Sum-rule bounds on the π polarizability of azete

Azete, C₃H₃N, is the planar ring N–CH–CH–CH, numbered 1 to 4 in that order. The ring atoms lie on a circle in the yz plane, with z pointing from its centre to N1 and numbers increasing from +z towards +y, and outside bonds are radial. It has N1–C2 = 1.28, C2–C3 = 1.55, C3–C4 = 1.34, C4–N1 = 1.55 and C–H = 1.09 Å. Ĥ is the Coulomb Hamiltonian of 4 π electrons (24 more are frozen) in 4 orbitals: π₁² π₂² of Hartree–Fock (RHF) in cc-pVDZ, and the 2 virtual π combinations closest to the STO-3G space. Its rounded integrals define a finite-basis problem, not the continuum one. Energies are in Eh, with totals counted from E(RHF) = −169.648 Eh. The Fock levels are π₁ −0.521 (34% on N1), π₂ −0.316 (34% on C3), π₃ 0.171 (32% on C2) and π₄ 0.360 (28% on C3). Percentages are uncertified weights of orbitals on atoms and, below, of vectors in excitations i → a of the RHF determinant (only the largest are listed).

ψ is the lowest of 20 ¹A′ states (in Cs). An excited state n, at ω above it, has strength s = |⟨n|Y|ψ⟩|², where Y sums the electrons' coordinates. Bound α_yy = 2Σs/ω, and likewise α_zz, in atomic units, from the sums m_k = Σsωᵏ, which are expectation values in ψ, and a sharp floor under ω. Bounds are rounded outwards. Widths are taken from the printed bounds; other table entries, intermediate steps and diagnostics use unrounded values.

Y takes ψ into 19 excited ¹A′ states, as 50% π₁ → π₃ and 41% π₂ → π₄. The lowest (64% π₂ → π₃) has ω ≥ Δ = 0.270. Both ψ and Δ come from an untimed diagonalization, and are then verified. The sums are m₀ = 2.02141, m₁ = 1.11255, m₂ = 0.616884 and m₃ = 0.345184. Putting every ω at Δ gives Unsöld's α_yy ≤ 2m₀/Δ = 4.0428/0.270 ≈ 15.0. The mean is a₁ = m₁/m₀ = 0.55038, so by convexity α_yy ≥ 4.0428/0.55038 ≈ 7.34. With the variance b₁² = m₂/m₀ − a₁² ≈ 0.00225, the worst case is a 2×2 matrix with elements a₁, b₁ and a* that has one level at Δ. That needs a* = 0.270 + 0.00225/(0.55038 − 0.270) ≈ 0.2780, so α_yy ≤ 4.0428/(0.55038 − 0.00225/0.2780) ≈ 7.46. From m₃ the true element is a₂ ≈ 0.6932, and 4.0428/(0.55038 − 0.00225/0.6932) ≈ 7.389 is a lower bound again. In general the sums through m_2k fix k Lanczos steps, and α_yy = 2m₀/(a₁ − b₁²/(a₂ − b₂²/…)). As the derivatives of 1/ω alternate in sign, this is too low when cut off after a_k (Gauss), and too high when closed by the a* that puts a pole at Δ (Radau):
k | a_k | b_k | a* | α_yy ≥ | ≤ | width/middle
1 | 0.5504 | 0.04746 | 0.2780 | 7.34 | 7.46 | 1.6%
2 | 0.6932 | 0.2673 | 0.4421 | 7.389 | 7.403 | 0.19%
3 | 0.8926 | 0.4148 | 0.6520 | 7.3948 | 7.3977 | 0.039%
4 | 0.8483 | 0.2416 | 0.5673 | 7.39679 | 7.39719 | 0.0054%

The 4 steps take 0.4 ms. At k = 2, Gauss puts the rounded strengths 1.852 at 0.536 and 0.169 at 0.708, and Radau 0.017 at 0.270, 1.973 at 0.548 and 0.032 at 0.868. The uncertified spectrum's main lines are 1.82 at 0.541 (45% π₂ → π₄), 0.0731 at 0.612 (32% π₁ π₂ → π₃²) and 0.0610 at 0.687 (39% π₁ → π₄). Radau's pole at Δ gives 1.7% of its bound, but the real level only 0.19% of α_yy. The upper side has 41% of the unrounded slack. The oscillator strengths sum to 2m₁ = 2.23, against 4 active electrons.

Z takes ψ into 19 excited ¹A′ states, as 50% π₂ → π₄ and 41% π₁ → π₃. The lowest (64% π₂ → π₃) has ω ≥ Δ = 0.270. Here m₀ = 1.317, so α_zz ≤ 2.634/0.270 ≈ 9.76, and then:
k | a_k | b_k | a* | α_zz ≥ | ≤ | width/middle
1 | 0.5509 | 0.04355 | 0.2768 | 4.780 | 4.842 | 1.3%
2 | 0.7679 | 0.2165 | 0.3654 | 4.8023 | 4.8068 | 0.094%
3 | 1.048 | 0.3976 | 0.5017 | 4.80372 | 4.80436 | 0.013%

By each table's last row, the difference α_yy − α_zz lies in [2.59243, 2.59347], and its sign is settled at k = 1. At a frequency ν < 0.270, 2/ω becomes 1/(ω − ν) + 1/(ω + ν). At k = 4, the ν² coefficient of α_yy lies in [25.384, 25.443], and α_yy(ν) in:
ν | k = 1 | k = 2 | k = 4
0.081 | [7.50, 7.65] | [7.556, 7.577] | [7.56741, 7.56830]
0.16 | [8.02, 8.32] | [8.090, 8.145] | [8.1140, 8.1192]
0.24 | [9.07, 10.62] | [9.18, 9.60] | [9.26, 9.37]